Classical Heisenberg spins on the checkerboard lattice, with J₁, J₂, J₂′ and J₅

The infinite checkerboard lattice consists of the integer points (x, y) with x + y odd, with metric R² = x² + y². Only symmetries that also keep the grid of points with x and y both even count. Each site has a classical unit vector S in three dimensions, and H = Σ J Sᵢ·Sⱼ, counting each pair once, with couplings labelled by symmetry class.

class | R² | example | pairs per site
1 | 2 | (1,0) to (0,1) | 2
2 | 4 | (−1,0) to (1,0) | 1
2′ | 4 | (0,1) to (2,1) | 1
5 | 16 | (−3,0) to (1,0) | 1

Bound the ground-state energy per site, E₀, for (J₁, J₂, J₂′, J₅) = (8, 2, 8, −3), (8, 4, −1, 2), (6, 1, 1, 2) and (−4, 4, 2, −1).

Decimal bounds are rounded outwards (lower ones down, upper ones up). Gaps come from the printed bounds.

The Luttinger–Tisza method relaxes |S| = 1 on every site to ⟨|S|²⟩ = 1 on average. The energy is then a quadratic form in Fourier modes, so E₀ ≥ min λ(k), where λ is the lowest eigenvalue of Λ = ½ Σ J e^(ik·r), summed over the separations r from one sublattice to another. Here k·r = ux + vy, and the sublattices are those of (0,1) and (1,0). The nonzero upper entries are
Λ₁₁ = J₂ cos 2v + J₂′ cos 2u + J₅ cos 4v
Λ₁₂ = 2J₁ cos u cos v
Λ₂₂ = J₂ cos 2u + J₂′ cos 2v + J₅ cos 4u

Symmetric points of the zone, with some exact eigenvalues, are:
k₁ = (0°, 0°): J₂ + J₂′ + J₅ − 2J₁, 2J₁ + J₂ + J₂′ + J₅
k₂ = (90°, 0°): J₂ − J₂′ + J₅, J₂′ + J₅ − J₂
k₃ = (90°, 90°): J₅ − J₂ − J₂′ (×2)

For (8, 2, 8, −3), in terms of each class's mean C = ⟨Sᵢ·Sⱼ⟩, the energy per site is E = 16C₁ + 2C₂ + 8C₂′ − 3C₅ ≥ −29. A squared sum of the spins a, b, c, … of a cluster is never negative, and averaging it over the cluster's symmetry images constrains these means. Brackets give the classes of its pairs. Elaborate squares can do better than simple ones, but are listed only where they match the best bound from λ.
On the square a (1,0), b (0,1), c (2,1), d (1,2) [ab, ac, bd, cd in class 1; ad, bc in 2′], ⟨|a + b + c + d|²⟩ = 4 + 8C₁ + 4C₂′, so L₁ = 1 + 2C₁ + C₂′ ≥ 0. So E + 13 = 8L₁ + 2(1 + C₂) + 3(1 − C₅) ≥ 0.
In floating point, λ = −9, −9, −13 at the symmetric points. The least found is −13, at k₃.
Collinear spins at azimuth k·r + φ on the site at r (one φ for each sublattice), with k = (90°, 90°), φ = (0°, 180°), all at polar angle 90° (as whenever none is given), have C = (0, −1, −1, 1) and E = −13. So E₀ = −13. Relative to the size of the upper bound, the gaps were 123% (bonds) and 0 (squares). The lower bound used only ⟨|S|²⟩ = 1, so it holds for every mode. The uniform mode has eigenvalue 23, so at magnetization M, E ≥ −13 + 36M², and a field h ≥ 72, which adds −hM, saturates the spins.

For (8, 4, −1, 2), E = 16C₁ + 4C₂ − C₂′ + 2C₅ ≥ −23.
On the square a (0,−1), b (−1,0), c (1,0), d (0,1) [ab, ac, bd, cd in 1; ad, bc in 2], ⟨|a + b + c + d|²⟩ = 4 + 8C₁ + 4C₂, so L₂ = 1 + 2C₁ + C₂ ≥ 0.
On (−1,0), (1,0), (3,0) [ab, bc in 2; ac in 5], L₃ = ⟨|a − b + c|²⟩ = 3 − 4C₂ + 2C₅ ≥ 0. So E + 12 = 8L₂ + L₃ + (1 − C₂′) ≥ 0.
Here λ = −11, −3, −1 at the symmetric points. The least found is −11.5625, at k = (25.7°, 25.7°). A grid of N steps along each reciprocal period misses at most B(2π/N)²/8, where B sums bounds on Λ's second derivatives in those phases. With B = 32, the grids N = 8, 64, 8192 (refined only where needed, in interval arithmetic) have the least λ = −11.5355, −11.5621, −11.5625, and so prove E₀ ≥ −14.1, −11.601, −11.5626.
Coplanar spins with k = (25.7°, 25.7°), φ = (0°, 180°) have C = (−0.811940, 0.623880, 0.623880, −0.221548) and E ≤ −11.5624. So −11.5626 ≤ E₀ ≤ −11.5624. The gaps were 99% (bonds), 3.8% (squares) and 0.0017% (Luttinger–Tisza, all from the grid and rounding).

For (6, 1, 1, 2), E = 12C₁ + C₂ + C₂′ + 2C₅ ≥ −16. Better, E + 9 = L₁ + 5L₂ + L₃ ≥ 0.
Here λ = −8, 2, 0 at the symmetric points. The least found is −9, at k = (30°, 30°).
Coplanar spins with k = (30°, 30°), φ = (0°, 180°) have C = (−3/4, 1/2, 1/2, −1/2) and E = −9. So E₀ = −9. The gaps were 78% (bonds) and 0 (squares).

For (−4, 4, 2, −1), E = −8C₁ + 4C₂ + 2C₂′ − C₅ ≥ −15.
On the sites of L₂, ⟨|b + c − a − d|²⟩ = 4 − 8C₁ + 4C₂, so L₄ = 1 − 2C₁ + C₂ ≥ 0. So E + 7 = 4L₄ + 2(1 + C₂′) + (1 − C₅) ≥ 0.
Here λ = −3, −3, −7 at the symmetric points. The least found is −7, at k₃.
Collinear spins with k = (90°, 90°), φ = (0°, 0°) have C = (0, −1, −1, 1) and E = −7. So E₀ = −7. The gaps were 114% (bonds) and 0 (squares).